Density-matrix bounds for oxamide (C₂H₄N₂O₂) as it twists about C1–N1, (8e, 6o)

The model geometry is planar C2h, with these bond lengths in Å: C1–N1, C2–N2 1.34; C1–O1, C2–O2 1.21; C1–C2 1.54; N1–H1, N2–H4 1.01; N1–H2, N2–H3 1.01. Angles: C2–C1–N1 112°, O1–C1–N1 126°, H1–N1–C1 117°, H2–N1–C1 122°. Dihedrals: N2–C2–C1–N1 180°, C2–C1–N1–H1 0°. From there the two halves turn rigidly about C1–N1, until the dihedral H1–N1–C1–O1 is θ = 180°, 160°, 140°, 125°, 110°, 100° and 90°. At each point H is the Coulomb Hamiltonian of 8 electrons in the 6 natural orbitals of a singlet CASSCF/6-31G solution, with 19 inner orbitals kept full. This finite model is defined by its integrals in double precision, and its lower bounds say nothing about the continuum.

Orbitals at 180° (main atomic weights):
1: π(C–N); N 2p 85%, C 2p 14%
2: π(C–N, C–C); N 2p 75%, C 2p 24%
3: π(C–O, C–C); O 2p 64%, C 2p 26%
4: mixed π; O 2p 76%, C 2p 19%
5: π*(C–N, C–O); C 2p 49%, O 2p 35%
6: π*(C–O, C–C); C 2p 62%, O 2p 22%

E(θ) is H's lowest singlet eigenvalue, in millihartree (mEh) from −336.568 hartree. The correlation energy will mean its depth below the restricted Hartree–Fock solution of H that is reached from Φ, the closed-shell determinant of these orbitals with most weight in that state. How do the lower bounds hold up along this path, and do MP2 or coupled cluster fall below them?

Energy bounds are rounded outwards (lower ones down, upper ones up), and MP2, CCSD and CCSD(T) energies towards E. The bounds' gaps, and the percentages that follow, come from the printed numbers, and are rounded up where marked ≤.

⟨H⟩ is linear in the one- and two-electron density matrices (the moments), so its minimum under conditions that every state obeys is a lower bound, here certified in interval arithmetic. The minimizing moments are called the optimum. With annihilators a, occupations n = a†a and their total N, ⟨B†B⟩ ≥ 0 for any linear combination B of monomials aa (D), a†a† (Q) or a†a (G). For aaa (T1) or a†aa (T2), the three-electron terms cancel in ⟨B†B + BB†⟩ ≥ 0. The moments are spin-invariant, and obey the sum rules ⟨X(N − 8)⟩ = ⟨XS_z⟩ = 0 for X = 1 or a†a.

Full CI gives the trial state Ψ, which is numerically exact, so the gaps below are the lower bounds' own slack.
θ | natural occupations | weight of Φ | correlation energy | E ≤
180° | 2.00 2.00 1.94 1.93 0.08 0.05 | 0.94 | 64.1 | −64.849
160° | 2.00 2.00 1.94 1.93 0.08 0.05 | 0.94 | 65.1 | −60.527
140° | 2.00 2.00 1.94 1.93 0.09 0.05 | 0.93 | 68.1 | −49.894
125° | 2.00 2.00 1.94 1.92 0.09 0.06 | 0.93 | 71.0 | −40.797
110° | 2.00 2.00 1.94 1.91 0.10 0.06 | 0.92 | 73.7 | −33.129
100° | 2.00 2.00 1.93 1.91 0.10 0.06 | 0.92 | 74.8 | −29.906
90° | 2.00 2.00 1.93 1.91 0.10 0.06 | 0.92 | 75.2 | −28.757

Lower bounds, with each gap as a share of the correlation energy:
θ | DQ | DQG | DQG+T1 | DQG+T1+T2
180° | −77.72 (20%) | −65.288 (0.68%) | −65.117 (0.42%) | −64.854 (0.0078%)
160° | −73.15 (19%) | −60.867 (0.52%) | −60.735 (0.32%) | −60.531 (0.0061%)
140° | −61.28 (17%) | −50.162 (0.39%) | −50.021 (0.19%) | −49.896 (≤ 0.0030%)
125° | −52.56 (17%) | −41.102 (0.43%) | −40.933 (0.19%) | −40.800 (0.0042%)
110° | −45.30 (17%) | −33.479 (0.47%) | −33.281 (0.21%) | −33.131 (≤ 0.0028%)
100° | −42.24 (16%) | −30.281 (0.50%) | −30.068 (0.22%) | −29.908 (≤ 0.0027%)
90° | −41.13 (16%) | −29.145 (0.52%) | −28.926 (0.22%) | −28.760 (0.0040%)
mean seconds | 0.1 | 0.2 | 0.4 | 2.4

Next is the DQG optimum, uncertified. An eigenvalue is the least value of a condition's mean square over B with coefficients of norm 1 (– if above −10⁻⁵).
θ | DQG gap | largest difference from Ψ's occupations | T1 eigenvalue | T2 eigenvalue | gap closed by T1
180° | 0.439 | 0.0018 | −0.00082 | −0.0014 | 39%
160° | 0.340 | 0.0015 | −0.00070 | −0.0011 | 39%
140° | 0.268 | 0.0010 | −0.00063 | −0.0010 | 53%
125° | 0.305 | 0.0010 | −0.00077 | −0.0012 | 55%
110° | 0.350 | 0.0010 | −0.00095 | −0.0015 | 57%
100° | 0.375 | 0.0011 | −0.0010 | −0.0017 | 57%
90° | 0.388 | 0.0011 | −0.0011 | −0.0017 | 56%

At 180°, where the DQG gap is largest in mEh, Ψ has the leading weights |222200⟩ 0.936, |221111⟩ 0.028, |222020⟩ 0.013 (digits are occupations of that point's natural orbitals, in order). The DQG optimum violates T2, for example on orbitals 3 [π(C–O, C–C)], 4 [mixed π] and 5 [π*(C–N, C–O)]. Take B₁ = a†₄↓a₅↑a₃↑ and B₂ = a†₃↓a₅↑a₄↑ (braces are anticommutators).
rounded mean of | Ψ | DQG
{B₁†, B₁} = n₃↑(1−n₄↓)n₅↑ + (1−n₃↑)n₄↓(1−n₅↑) = n₄↓ − n₃↑n₄↓ + n₃↑n₅↑ − n₄↓n₅↑ | 0.01717 | 0.01976
{B₂†, B₂} = (1−n₃↓)n₄↑n₅↑ + n₃↓(1−n₄↑)(1−n₅↑) | 0.01491 | 0.01249
{B₁†, B₂} = −[n₅↑ + (1−n₅↑)]a†₃↑a†₃↓a₄↓a₄↑ = −a†₃↑a†₃↓a₄↓a₄↑ | −0.01589 | −0.01601
In the last column the cross term's size exceeds the Cauchy–Schwarz limit √(0.01976×0.01249) = 0.01571. For B = 3B₁ + 4B₂, ⟨B†B + BB†⟩ = 9×0.01976 + 16×0.01249 − 24×0.01601 = −0.00656, against 0.01173 in Ψ. Alone, this 2×2 block gives E ≥ −65.282, closing 1.4% of the gap.

At 90°, Ψ has the leading weights |222200⟩ 0.921, |222020⟩ 0.029, |220211⟩ 0.010. The DQG optimum violates T2, for example on orbitals 3 [π(C2–O2)], 5 [π*(C1–O1)] and 6 [π*(C–C, C–N, C–O)]. Take B₁ = a†₃↓a₅↑a₃↑ and B₂ = a†₆↓a₆↑a₅↑.
rounded mean of | Ψ | DQG
{B₁†, B₁} = n₃↑(1−n₃↓)n₅↑ + (1−n₃↑)n₃↓(1−n₅↑) = n₃↓ − n₃↑n₃↓ + n₃↑n₅↑ − n₃↓n₅↑ | 0.00486 | 0.00398
{B₂†, B₂} = n₅↑n₆↑(1−n₆↓) + (1−n₅↑)(1−n₆↑)n₆↓ | 0.00016 | −0.00001
{B₁†, B₂} = −[n₅↑ + (1−n₅↑)]a†₃↑a†₆↓a₆↑a₃↓ = −a†₃↑a†₆↓a₆↑a₃↓ | −0.00048 | −0.00105
The last column's −0.00001 for B₂ is already impossible, and the cross term makes it worse. For B = B₁ + 3B₂, ⟨B†B + BB†⟩ = 0.00398 − 9×0.00001 − 6×0.00105 = −0.00241, against 0.00342 in Ψ. Alone, this 2×2 block, the better of two tried, gives E ≥ −29.137, closing 2.1% of the gap.

MP2, CCSD (iterated from the CISD amplitudes) and CCSD(T) are floating-point values for the same H, on the restricted Hartree–Fock solution that Φ relaxes to.
θ | HOMO–LUMO gap (hartree) | MP2 | CCSD | CCSD(T)
180° | 0.62 | −41.2 | −64.759 | −64.840
160° | 0.64 | −35.8 | −60.448 | −60.516
140° | 0.63 | −23.4 | −49.816 | −49.880
125° | 0.62 | −12.7 | −40.702 | −40.778
110° | 0.61 | −3.7 | −33.017 | −33.104
100° | 0.60 | 0.2 | −29.785 | −29.878
90° | 0.60 | 1.6 | −28.634 | −28.729
All the values shown lie above the upper bounds, and so above E.

One point's lower bound and another's upper bound enclose E(90°) − E(180°), which the trial energies put at 36.092.
conditions | at least | at most | width over that
DQG | −29.145 − (−64.849) = 35.704 | −28.757 − (−65.288) = 36.531 | 2.3%
DQG+T1 | −28.926 − (−64.849) = 35.923 | −28.757 − (−65.117) = 36.36 | 1.2%
DQG+T1+T2 | −28.760 − (−64.849) = 36.089 | −28.757 − (−64.854) = 36.097 | 0.022%
DQG proves that 180° is the lowest of these points in this orbital space, whereas DQ cannot rule out 160°.